Weighted clusters for the spin-1/2 J–Q model on a six-coordinated trigonal net, J = (1, 1), Q = 1

Spins 1/2 sit on an infinite six-coordinated trigonal net. Its 3D cell has three sites (A1 to A3), and A2(0,−1,0) is A2 shifted by (0,−1,0) cells. Each cell's nine bonds form two symmetry classes:
class 1, J₁ = 1: A1–A2(0,−1,0), A1–A2(1,1,0), A1–A3(1,0,−1), A1–A3(0,1,−1), A2–A3(−1,0,0), A2–A3(1,1,0) (making separate nets)
class 2, J₂ = 1: A1–A2, A1–A3(0,0,−1), A2–A3 (making chains)
H = Σ J Sᵢ·Sⱼ − Q Σ R counts each bond once, with Q = 1 and ħ = 1. Each cell has a term R on the rings A1–A2–A1(0,1,0)–A3(0,1,−1), A1–A2–A3(1,1,0)–A2(1,1,0) and A1–A3(0,0,−1)–A2(1,0,−1)–A3(1,0,−1). On a ring 1–2–3–4, R = Π₁₂Π₃₄ + Π₁₄Π₂₃, with the singlet projector Πᵢⱼ = 1/4 − Sᵢ·Sⱼ. Bound the ground-state energy per site, e.

Bounds are rounded outwards (lower ones down, upper ones up). Unless stated otherwise, gaps and percentages come from the printed numbers.

Let c₁, c₂ be the means of ⟨S·S⟩ over each class and r that of ⟨R⟩ over the rings. Then e = 2c₁ + c₂ − r. One bond has S·S = −3/4, 1/4 at total spin 0, 1, with levels −0.75, 0.25. R lies between 0 and 3/2. Term by term, e ≥ −3 × 0.75 − 1.5 = −3.7500.

Any state bounds e from above. These repeat a unit along the given cell vectors, perhaps with commuting or disjoint gates on top, so that interval arithmetic can evaluate them on the infinite lattice.
optimized unit | repeated by | e ≤
six unentangled spins | (1,0,0) (0,1,0) (0,0,2) | −1.25 + 10⁻⁶
one 12-site cluster | (1,2,0) (1,0,0) (0,0,2) | −1.3966
one 12-site cluster joined by three 4-site gates | (1,2,0) (1,0,0) (0,0,2) | −1.4788

For Anderson's cluster bound, spread one cell's total couplings, 6 for c₁, 3 for c₂ and −3 for r, over the matching terms in a cluster, to make an operator W. Averaged over its symmetry copies, ⟨W⟩ = 3e in the ground state, so e ≥ λ/3 for its lowest eigenvalue λ. The weights can be tuned, and other terms added with weights that cancel over equivalent places, since neither changes that average. These are five of 46 clusters tried with tuned weights, each the best trade-off of bound and simplicity in its size range, except V, picked as a weaker contrast:
I, a class-1 bond with four of its ten neighbours: A1, A2(0,−1,0), A1(0,−1,0), A3(0,0,−1), A2, A3(1,0,−1)
II, a class-1 bond with six of its ten neighbours: A1, A2(0,−1,0), A1(0,−1,0), A3(0,0,−1), A2, A3(1,0,−1), A3(1,0,0), A2(1,1,0)
III, A1 with its six neighbours and four further sites: A1, A2, A3(0,0,−1), A2(1,1,0), A3(1,0,−1), A2(0,−1,0), A3(0,1,−1), A1(0,1,0), A1(0,−1,0), A2(1,0,−1), A3(1,1,0)
IV, A1 with its six neighbours and six further sites: A1, A2, A3(0,0,−1), A2(1,1,0), A3(1,0,−1), A2(0,−1,0), A3(0,1,−1), A1(0,1,0), A1(0,−1,0), A2(1,0,−1), A3(1,1,0), A3, A2(0,0,−1)
V, a square with eight of its 16 neighbours and one further site: A1, A2, A1(0,1,0), A3(0,1,−1), A2(0,1,0), A3(0,0,−1), A1(−1,0,0), A2(1,1,0), A3(1,1,−1), A3(1,1,0), A2(1,1,−1), A1(−1,1,0), A1(−1,−1,0)

The table has certified lower bounds on e, with the number of free weights in brackets. The gap is from a row's best bound to the best trial state's energy, relative to 1.3538, that state's depth below the infinite-temperature energy −0.125.
cluster | sites | bonds by class | equal weights | tuned weights | added pair terms | added four-site terms | gap | seconds
I | 6 | 3+3 | −2.6087 | −2.0806 (4) | −2.0768 (5) | none free | 44% | 0.1
II | 8 | 5+3 | −2.3674 | −1.8939 (6) | −1.8709 (12) | −1.8627 (21) | 28% | 0.4
III | 11 | 8+6 | −2.1126 | −1.7482 (6) | −1.7385 (9) | −1.7381 (27) | 19% | 1
IV | 13 | 8+8 | −2.0433 | −1.7437 (7) | −1.7279 (17) | not run | 18% | 4
V | 13 | 10+6 | −2.3014 | −1.9520 (7) | −1.8962 (19) | not run | 31% | 3
On IV, tuned weights close 53% of the gap from −2.0433 and added pair terms 2.8%. The 11 sites of III beat the 13 of V by 0.1581.

Number the sites of IV from 1 to 13. Each row's terms share its weight evenly.
for | terms | equal weight | mean in a ground state of that W | tuned weight
c₁ | 1–4, 1–5 | 1.5 | −0.276 | 3.83
c₁ | 1–6, 1–7 | 1.5 | −0.276 | 3.83
c₁ | 2–8, 3–9 | 1.5 | −0.382 | −0.83
c₁ | 2–11, 3–10 | 1.5 | −0.382 | −0.83
c₂ | 1–2, 1–3 | 0.75 | −0.322 | 4.49
c₂ | 2–12, 3–13 | 0.75 | −0.243 | 0.4
c₂ | 4–11, 5–10 | 0.75 | −0.564 | −0.94
c₂ | 6–9, 7–8 | 0.75 | −0.564 | −0.95
r | 1–2–11–4, 1–3–10–5 | −1.5 | 0.962 | −1.5
r | 1–2–8–7, 9–6–1–3 | −1.5 | 0.962 | −1.5
Equal weights let c₂ be −0.564 on 4–11 but −0.243 on the equivalent 2–12. Tuning gives these two terms the weights −0.47 and 0.20, and both means become −0.370 in a mixture of the tuned W's lowest states. For total Sᶻ = 1/2, 3/2, 5/2, 7/2, 9/2, W's lowest levels are −5.2311, −5.2181, −5.1773, −5.1055, −4.9814, and no other sector goes below the least of them. With these rounded weights, interval Cholesky factorization proves W ≥ −5.2311, so e ≥ −1.7437.

That optimum still tells apart operators that the lattice makes equivalent. Added terms equalize the sets (a), (b) and (c) in turn, each the best of up to four tried, using three of the ten further free weights.
set | added terms | mean just before its turn | weight
(a) | S·S on 1–8, 1–9 | 0.216 | −1.4
(a) | S·S on 2–4, 3–5 | 0.243 | 1.4
(b) | S·S on 1–10, 1–11 | 0.213 | −1.4
(b) | S·S on 2–7, 3–6 | 0.243 | 1.4
(c) | S·S on 1–12, 1–13 | 0.209 | −0.7
(c) | S·S on 2–3 | 0.233 | 0.7
The ten earlier weights are now 4, 4, −1, −1, 4.9, 0.1, −1, −1, −1.5, −1.5. With this rounding, W ≥ −5.1875, so e ≥ −1.7292, a gain of 0.0145. With unrounded weights, the three steps bring 35%, 39% and 26% of the gain. The table's −1.7279 comes from a separate certificate, with all 17 free weights tuned to seven decimals.

The best lower bound is the table's entry for IV with added pair terms, whose certificate isn't printed. So −1.7279 ≤ e ≤ −1.4788, which is 0.2288 to 0.4779 below the unentangled state's −1.25. Diagonalizing 18 sites with periods (2,2,0) (1,0,1) (1,−1,−1) gives an uncertified −1.1502, which the upper bound rules out for the infinite lattice.
uncertified mean | optimum of cluster IV | best trial state | difference × coefficient in e
c₁ | −0.3016 | −0.2426 | 0.1180
c₂ | −0.3659 | −0.3512 | 0.0147
r | 0.7587 | 0.6424 | 0.1163
The last column adds up to 0.2490, which differs from cluster IV's gap of 0.2491 owing to rounding.

Retuning cluster IV, without added terms, at other values of Q gives these bounds, beside its uncertified means:
Q | e ≥ | c₁ | c₂ | r
0.25 | −1.1782 | −0.33 | −0.34 | 0.73
0.5 | −1.3631 | −0.32 | −0.36 | 0.75
0.75 | −1.5520 | −0.31 | −0.36 | 0.76
1.25 | −1.9375 | −0.29 | −0.38 | 0.78
1.5 | −2.1327 | −0.29 | −0.38 | 0.78
2 | −2.5269 | −0.28 | −0.38 | 0.79
Used as a trial state at another Q, the original ground state has energy e + (−r)(Q − 1), which can't be below that row's bound. Since e ≤ −1.4788, Q = 2 gives r ≤ (−2.5269 + 1.4788)/(−1) ≤ 1.049 and Q = 0.25 gives r ≥ (−1.1782 + 1.4788)/0.75 ≥ 0.400.